Bose–Hubbard model on the square lattice at fixed chemical potential: moment bootstrap

Each site of the infinite square lattice holds any number of bosons, n = b†b. A site has 4 neighbours.
H = −Σ_⟨ij⟩ (b_i†b_j + h.c.) + 2 Σ n_i(n_i − 1).
Bound e, the lowest energy per site over all particle numbers.

Bounds and proved ranges are rounded outwards (lower ends down, upper ends up). Gaps come from the rounded bounds.

For a first lower bound, dropping (b_i − b_j)†(b_i − b_j) ≥ 0 from every bond leaves 2n(n − 1) − 4n on each site. For n = 0, 1, 2, … this convex function starts 0, −4, −4, 0, so e ≥ −4.

Trial states give the upper bounds −2.609 from a mean-field product with ⟨n⟩ = 1.24 and |⟨b⟩| = 1.06; −2.641 from a product of clusters of 4 sites.

The bootstrap works with the moments of a large periodic lattice's ground state, which stays a ground state when averaged over the space group, complex conjugation and the global phase. Let 1 be a neighbour of site 0, and average over the choices. Then
e = 2⟨b†²b²⟩ − 4⟨b₀†b₁⟩.
Minimizing this under constraints that the ground state obeys gives a lower bound. For any operators O, the matrix ⟨O†O′⟩ is positive (positivity), and ⟨[H, O]⟩ = 0 (stationarity). As no O can lower the energy, the matrix G(O, O′) = ½⟨O†[H, O′] + O′†[H, O]⟩ is positive too (stability). For example,
G(b, b) = −4⟨b†²b²⟩ + 4⟨b₀†b₁⟩
G(b†, b†) = 8⟨n⟩ + 4⟨b†²b²⟩ − 4⟨b₀†b₁⟩
G(n, n) = 4⟨b₀†b₁⟩
G(b², b²) = −4⟨b†²b²⟩ − 8⟨b†³b³⟩ + 8⟨b₀†²b₀b₁⟩
G(b†b², b†b²) = −4⟨b†²b²⟩ − 12⟨b†³b³⟩ − 4⟨b†⁴b⁴⟩ + 8⟨b₀†²b₀b₁⟩ + 4⟨b₀†³b₀²b₁⟩
G(b†², b†²) = 8 + 64⟨n⟩ + 52⟨b†²b²⟩ + 8⟨b†³b³⟩ − 16⟨b₀†b₁⟩ − 8⟨b₀†²b₀b₁⟩
G(b, b†b²) = −4⟨b†²b²⟩ − 4⟨b†³b³⟩ + 4⟨b₀†²b₀b₁⟩

The first rung is positivity for the operators 1, b₀², b₀³, and b, b† and n on site 0 and its 4 neighbours. Later rungs add stationarity and stability, which grow with the moments in use, and these groups of operators with their adjoints (not counting any that the first rung has):
hops (8 operators): b_i†b_j, n_j on bonds at site 0
far (40 operators): b within three steps
two-step (28 operators): b_i†b_k for two-step paths that contain site 0
cubics (42 operators): b_i, n_i b_i, n_i b_j, b_i†b_j² on the hops' bonds
pairs (17 operators): b_i², b_i b_j there
quartics (25 operators): b_i†²b_i², b_i†²b_i b_j, n_i n_j there
integers: ⟨O†(n₀ − m)(n₀ − m − 1)O′⟩ is positive, for m = 0…3 and O of degree 2 or less
Each dual certificate is checked in interval arithmetic. Its residual is controlled by a priori bounds ⟨b†ᵏbᵏ⟩ ≤ 2.0, 2.0, 2.9, 4.4, … for k = 1, 2, …, which follow from G(bᵏ, bᵏ) ≥ 0.

Each row keeps the earlier constraints. Where there was a choice, the first column shows the gap that each candidate would leave, and the best was taken, except that pairs went before integers. Gaps to −2.641 are relative to the size of the best trial state's hopping energy, which is 4.55.
gap if added | added | moments | largest matrix | e ≥ | gap | seconds (other candidates excluded)
– | first rung | 9 | 6 | −4.501 | 41% | 0.03
– | stationarity and stability | 14 | 6 | −4.501 | 41% | 0.03
hops 9.0%, far 41%, two-step 19%, cubics 12%, pairs 41%, quartics 33%, integers 30% | hops | 51 | 14 | −3.050 | 9.0% | 0.05
far 9.0%, two-step 6.4%, cubics 6.0%, pairs 7.5%, quartics 5.8%, integers 9.0% | quartics | 124 | 39 | −2.904 | 5.8% | 0.1
far 5.7%, two-step 3.7%, cubics 5.2%, pairs 5.8%, integers 5.6% | two-step | 254 | 67 | −2.811 | 3.7% | 0.3
far 3.4%, cubics 3.4%, pairs 3.6%, integers 3.7% | far | 275 | 67 | −2.795 | 3.4% | 0.4
cubics 2.6%, pairs 3.3%, integers 3.4% | cubics | 580 | 67 | −2.758 | 2.6% | 2
pairs 2.6%, integers 2.5% | pairs | 580 | 67 | −2.758 | 2.6% | 2
– | integers | 592 | 67 | −2.757 | 2.5% | 2
The last rung has 66 stationarity equations. Its gap is 6.0%* without quartics, 5.1% without stability, 3.4% without two-step, 3.4% without far, 3.3% without cubics, 3.1% without hops, 2.6% without stationarity, 2.6% without integers and still 2.5% without pairs. An asterisk means that the solver stalled short of the optimum, and the entry is the best that was certified with those constraints or some of them.

Some optimal moments of the first and last rungs follow. They are uncertified, and quantities at an optimum use their unrounded values. Extremizing a moment on the last rung, with the energy held below the best trial state's, proves a range for it. A dash marks a first-rung moment that isn't in e.
moment | first rung | last rung | proved range
⟨n⟩ | 1.50 | 1.26 | 1.16 to 1.33
⟨b†²b²⟩ | 0.75 | 0.95 | 0.78 to 1.07
⟨b₀†b₁⟩ | 1.50 | 1.16 | 1.05 to 1.22
⟨n₀n₁⟩ | – | 1.49 | 1.28 to 1.66
⟨b†³b³⟩ | – | 0.41 | 0.28 to 0.49
At the last optimum, G(b, b†b²)² ≤ G(b, b) G(b†b², b†b²) reads 0.920² ≤ 0.865 × 2.41. The density is strictly between 1 and 2, which excludes a Mott insulator of integer filling. Maximizing e under the same constraints, with no trial state, gives e ≤ −0.381. In all, −2.757 ≤ e ≤ −2.641. Fitted to the last rung's moments, the operator A ≈ b₀ + 0.44n₀b₀ − 0.34 Σ_j b_j + 0.024n₀ Σ_j b_j − 0.039 Σ_j n_j b_j has ⟨A†A⟩ = 0.0010 before rounding, against 1.3 for its first term alone, so its square is a nearly tight constraint.

With stationarity, stability, hops, quartics and two-step added, at other chemical potentials:
coefficient of Σ n | e ≥ | trial state's e | ⟨n⟩
2 | −0.83 | −0.71 | 0.45 to 0.84
1 | −1.68 | −1.53 | 0.70 to 1.12
−1 | −4.22 | −4.01 | 1.23 to 1.66
−2 | −5.88 | −5.65 | 1.50 to 1.93